Density-matrix bounds for InH₃ as the orbital space grows

The model geometry is planar D3h, with these bond lengths in Å: each In–H 1.73. H(M) is the Coulomb Hamiltonian of 6 electrons in the 3 highest filled orbitals of restricted Hartree–Fock/def2-SVP (core potential on In) and the first M − 3 of their MP2 natural virtual orbitals, with 9 inner orbitals (4 a₁, 1 a₂, 2 b₁, 2 b₂) kept full. This finite model is defined by its integrals in double precision, and its lower bounds say nothing about the continuum.

Orbitals (C2v labels; main atomic weights; outer means beyond the valence shells):
1 (a₁): σ(In–H); In 5s 52%, H 1s 47%
2 (a₁): σ(In–H1); H1 1s 40%, In 5p 38%
3 (b₂): σ(In–H2, In–H3); H2/H3 1s 60%, In 5p 38%
4 (a₁): σ*(In–H); H 1s 52%, In 5s 46%
5 (a₁): σ*(In–H1); In 5p 57%, H1 1s 25%
6 (b₂): σ*(In–H2, In–H3); In 5p 57%, H2/H3 1s 37%
7 (b₁): In 5pπ
8 (a₁), 9 (b₂): outer
10 (a₂), 11 (b₁): outer In d
12 (a₁), 13 (a₁), 14 (b₂): outer

E(M) is its lowest singlet eigenvalue, in millihartree (mEh) from the Hartree–Fock determinant Φ, at −190.9053 hartree. How tight are the lower bounds at M = 4, 6, 7, 9, 11, 12 and 14, and does a bound for one space hold in the next?

Energy bounds are rounded outwards (lower ones down, upper ones up), and the tabulated MP2, CCSD and CCSD(T) energies towards E. The gaps and percentages that follow come from the printed numbers, and are rounded up where marked ≤.

⟨H⟩ is linear in the one- and two-electron density matrices (the moments), so its minimum under conditions that every state obeys is a lower bound, here certified in interval arithmetic. The minimizing moments are called the optimum. With annihilators a, occupations n = a†a and their total N, ⟨B†B⟩ ≥ 0 for any linear combination B of monomials aa (D), a†a† (Q) or a†a (G). For aaa (T1) or a†aa (T2), the three-electron terms cancel in ⟨B†B + BB†⟩ ≥ 0. The moments are spin-invariant, and obey the sum rules ⟨X(N − 6)⟩ = ⟨XS_z⟩ = 0 for X = 1 or a†a.

The MP2 occupations of orbitals 4 to 14 are 0.017, 0.0094, 0.0094, 0.0056, 0.0038, 0.0038, 0.0031, 0.0031, 0.0029, 0.0026, 0.0026. Full CI gives the trial states Ψ, which are numerically exact.
M | determinants | totally symmetric singlet functions | distinct moments | E ≤
4 | C(4,3)² = 16 | 7 | 53 | −8.5319
6 | C(6,3)² = 400 | 95 | 204 | −40.4220
7 | C(7,3)² = 1,225 | 152 | 245 | −42.8121
9 | C(9,3)² = 7,056 | 782 | 648 | −50.1429
11 | C(11,3)² = 27,225 | 2,361 | 1,075 | −61.13
12 | C(12,3)² = 48,400 | 4,089 | 1,533 | −68.17
14 | C(14,3)² = 132,496 | 10,792 | 2,863 | −78.70

Lower bounds, each with its gap over the correlation energy −E(M) and its seconds (– was not run):
M | DQ | DQG | DQG+T1 | DQG+T1+T2
4 | −8.5320 (≤ 0.0012%, 0.02) | −8.5320 (≤ 0.0012%, 0.03) | −8.5320 (≤ 0.0012%, 0.04) | −8.5320 (≤ 0.0012%, 0.07)
6 | −71.0 (76%, 0.05) | −46.24 (14%, 0.1) | −40.913 (1.2%, 0.2) | −40.4604 (0.095%, 0.7)
7 | −83.4 (95%, 0.07) | −50.79 (19%, 0.1) | −44.287 (3.4%, 0.2) | −42.8879 (0.18%, 1.1)
9 | −121.7 (143%, 0.4) | −60.39 (20%, 0.6) | −55.41 (11%, 1.3) | −50.2937 (0.30%, 10)
11 | −164.0 (168%, 1) | −72.30 (18%, 1.6) | −68.56 (12%, 3.2) | –
12 | −181.1 (166%, 2.8) | −78.06 (15%, 5.6) | −74.68 (9.5%, 9.3) | –
14 | −212.5 (170%, 22) | −87.98 (12%, 32) | – | –
At M = 4 there are only two holes, for which Q is exact.

At M = 6 (moments are uncertified), the DQG optimum violates T1, for example on orbitals 2 [σ(In–H1)], 3 [σ(In–H2, In–H3)], 4 [σ*(In–H)], 5 [σ*(In–H1)] and 6 [σ*(In–H2, In–H3)]. Take B₁ = a₆↑a₅↑a₃↓ and B₂ = a₅↑a₄↑a₂↓ (braces are anticommutators).
rounded mean of | Ψ | DQG
{B₁†, B₁} = n₃↓n₅↑n₆↑ + (1−n₃↓)(1−n₅↑)(1−n₆↑) = 1 − n₃↓ − n₅↑ − n₆↑ + n₃↓n₅↑ + n₃↓n₆↑ + n₅↑n₆↑ | 0.0081 | 0.0093
{B₂†, B₂} = n₂↓n₄↑n₅↑ + (1−n₂↓)(1−n₄↑)(1−n₅↑) | 0.0017 | −0.0003
{B₁†, B₂} = −[n₅↑ + (1−n₅↑)]a†₃↓a†₆↑a₄↑a₂↓ = −a†₃↓a†₆↑a₄↑a₂↓ | 0.0033 | 0.0033
The last column's −0.0003 for B₂ is already impossible, and the cross term makes it worse. For B = B₁ − 2B₂, ⟨B†B + BB†⟩ = 0.0093 − 4×0.0003 − 4×0.0033 = −0.0051, against 0.0017 in Ψ. Alone, this 2×2 block gives E ≥ −46.17, closing 1.2% of the gap.

At M = 6, the DQG optimum violates T2, for example on orbitals 4 [σ*(In–H)], 5 [σ*(In–H1)] and 6 [σ*(In–H2, In–H3)]. Take B₁ = a†₄↓a₆↑a₅↑ and B₂ = a†₅↓a₆↑a₄↑.
rounded mean of | Ψ | DQG
{B₁†, B₁} = (1−n₄↓)n₅↑n₆↑ + n₄↓(1−n₅↑)(1−n₆↑) = n₄↓ − n₄↓n₅↑ − n₄↓n₆↑ + n₅↑n₆↑ | 0.0107 | 0.0123
{B₂†, B₂} = n₄↑(1−n₅↓)n₆↑ + (1−n₄↑)n₅↓(1−n₆↑) | 0.0041 | 0.0012
{B₁†, B₂} = −[n₆↑ + (1−n₆↑)]a†₅↑a†₅↓a₄↓a₄↑ = −a†₅↑a†₅↓a₄↓a₄↑ | −0.0057 | −0.0063
In the last column the cross term's size exceeds the Cauchy–Schwarz limit √(0.0123×0.0012) = 0.0038. For B = B₁ + 2B₂, ⟨B†B + BB†⟩ = 0.0123 + 4×0.0012 − 4×0.0063 = −0.0081, against 0.0043 in Ψ. Alone, this 2×2 block gives E ≥ −46.19, closing 0.9% of the gap.

At M = 7, the DQG optimum violates T1, for example on orbitals 2 [σ(In–H1)], 3 [σ(In–H2, In–H3)], 4 [σ*(In–H)] and 5 [σ*(In–H1)]. Take B₁ = a₃↓a₃↑a₂↑, B₂ = a₅↓a₅↑a₂↑ and B₃ = a₄↓a₄↑a₂↑.
rounded mean of | Ψ | DQG
{B₁†, B₁} = n₂↑n₃↑n₃↓ + (1−n₂↑)(1−n₃↑)(1−n₃↓) = 1 − n₂↑ − n₃↑ − n₃↓ + n₂↑n₃↑ + n₂↑n₃↓ + n₃↑n₃↓ | 0.9673 | 0.9734
{B₂†, B₂} = n₂↑n₅↑n₅↓ + (1−n₂↑)(1−n₅↑)(1−n₅↓) | 0.0081 | 0.0074
{B₃†, B₃} = n₂↑n₄↑n₄↓ + (1−n₂↑)(1−n₄↑)(1−n₄↓) | 0.0101 | 0.0064
{B₁†, B₂} = [n₂↑ + (1−n₂↑)]a†₃↑a†₃↓a₅↓a₅↑ = a†₃↑a†₃↓a₅↓a₅↑ | −0.0194 | −0.0073
{B₁†, B₃} = [n₂↑ + (1−n₂↑)]a†₃↑a†₃↓a₄↓a₄↑ = a†₃↑a†₃↓a₄↓a₄↑ | −0.0670 | −0.0834
{B₂†, B₃} = [n₂↑ + (1−n₂↑)]a†₅↑a†₅↓a₄↓a₄↑ = a†₅↑a†₅↓a₄↓a₄↑ | 0.0057 | 0.0060
For B = B₁ − 5B₂ + 9B₃, the last column gives ⟨B†B + BB†⟩ = 0.9734 + 25×0.0074 + 81×0.0064 + 10×0.0073 − 18×0.0834 − 90×0.0060 = −0.2914, against 0.4629 in Ψ. Alone, this 3×3 block gives E ≥ −50.67, closing 1.5% of the gap.

At M = 7, the DQG optimum violates T2, for example on orbitals 1 [σ(In–H)], 2 [σ(In–H1)], 4 [σ*(In–H)] and 5 [σ*(In–H1)]. Take B₁ = a†₁↓a₄↓a₂↑ and B₂ = a†₁↓a₅↓a₁↑.
rounded mean of | Ψ | DQG
{B₁†, B₁} = (1−n₁↓)n₂↑n₄↓ + n₁↓(1−n₂↑)(1−n₄↓) = n₁↓ − n₁↓n₂↑ − n₁↓n₄↓ + n₂↑n₄↓ | 0.0088 | 0.0035
{B₂†, B₂} = n₁↑(1−n₁↓)n₅↓ + (1−n₁↑)n₁↓(1−n₅↓) | 0.0050 | 0.0006
{B₁†, B₂} = [(1−n₁↓) + n₁↓]a†₂↑a†₄↓a₅↓a₁↑ = a†₂↑a†₄↓a₅↓a₁↑ | −0.0038 | −0.0030
In the last column the cross term's size exceeds the Cauchy–Schwarz limit √(0.0035×0.0006) = 0.0014. For B = B₁ + B₂, ⟨B†B + BB†⟩ = 0.0035 + 0.0006 − 2×0.0030 = −0.0019, against 0.0062 in Ψ. Alone, this 2×2 block gives E ≥ −50.71, closing 1.0% of the gap.

The best bounds enclose the fall in E at each step. The last two columns name the first trial state that lies below the smaller space's lower bound.
step | at least | at most | undercuts DQG | undercuts DQ
4 → 6 | −8.5320 − (−40.4220) = 31.89 | −8.5319 − (−40.4604) = 31.9285 | M = 6 | M = 6
6 → 7 | −40.4604 − (−42.8121) = 2.3517 | −40.4220 − (−42.8879) = 2.4659 | M = 9 | M = 14
7 → 9 | −42.8879 − (−50.1429) = 7.255 | −42.8121 − (−50.2937) = 7.4816 | M = 11 | none here
9 → 11 | −50.2937 − (−61.13) = 10.8363 | −50.1429 − (−68.56) = 18.4171 | M = 11 | none here
11 → 12 | −68.56 − (−68.17) = −0.39, but 0 since the spaces are nested | −61.13 − (−74.68) = 13.55 | M = 14 | none here
12 → 14 | −74.68 − (−78.70) = 4.02 | −68.17 − (−87.98) = 19.81 | M = 14 | none here
So a bound does not carry over: the best one for M = 4, 6, 7, 9 or 12 is provably false in the next space.

Floating-point approximations, and the side of E(M) on which the bounds put them:
M | MP2 | CCSD | CCSD(T)
4 | −6.68 above | −8.5319 undecided | −8.5319 undecided
6 | −26.1 above | −40.07 above | −40.301 above
7 | −28.1 above | −42.35 above | −42.645 above
9 | −34.3 above | −49.60 above | −49.961 above
11 | −42.9 above | −60.57 above | −60.96 above
12 | −47.9 above | −67.61 above | −68.01 above
14 | −56.1 above | −78.05 above | −78.52 above
With all 29 virtual orbitals, MP2 gives −69.9.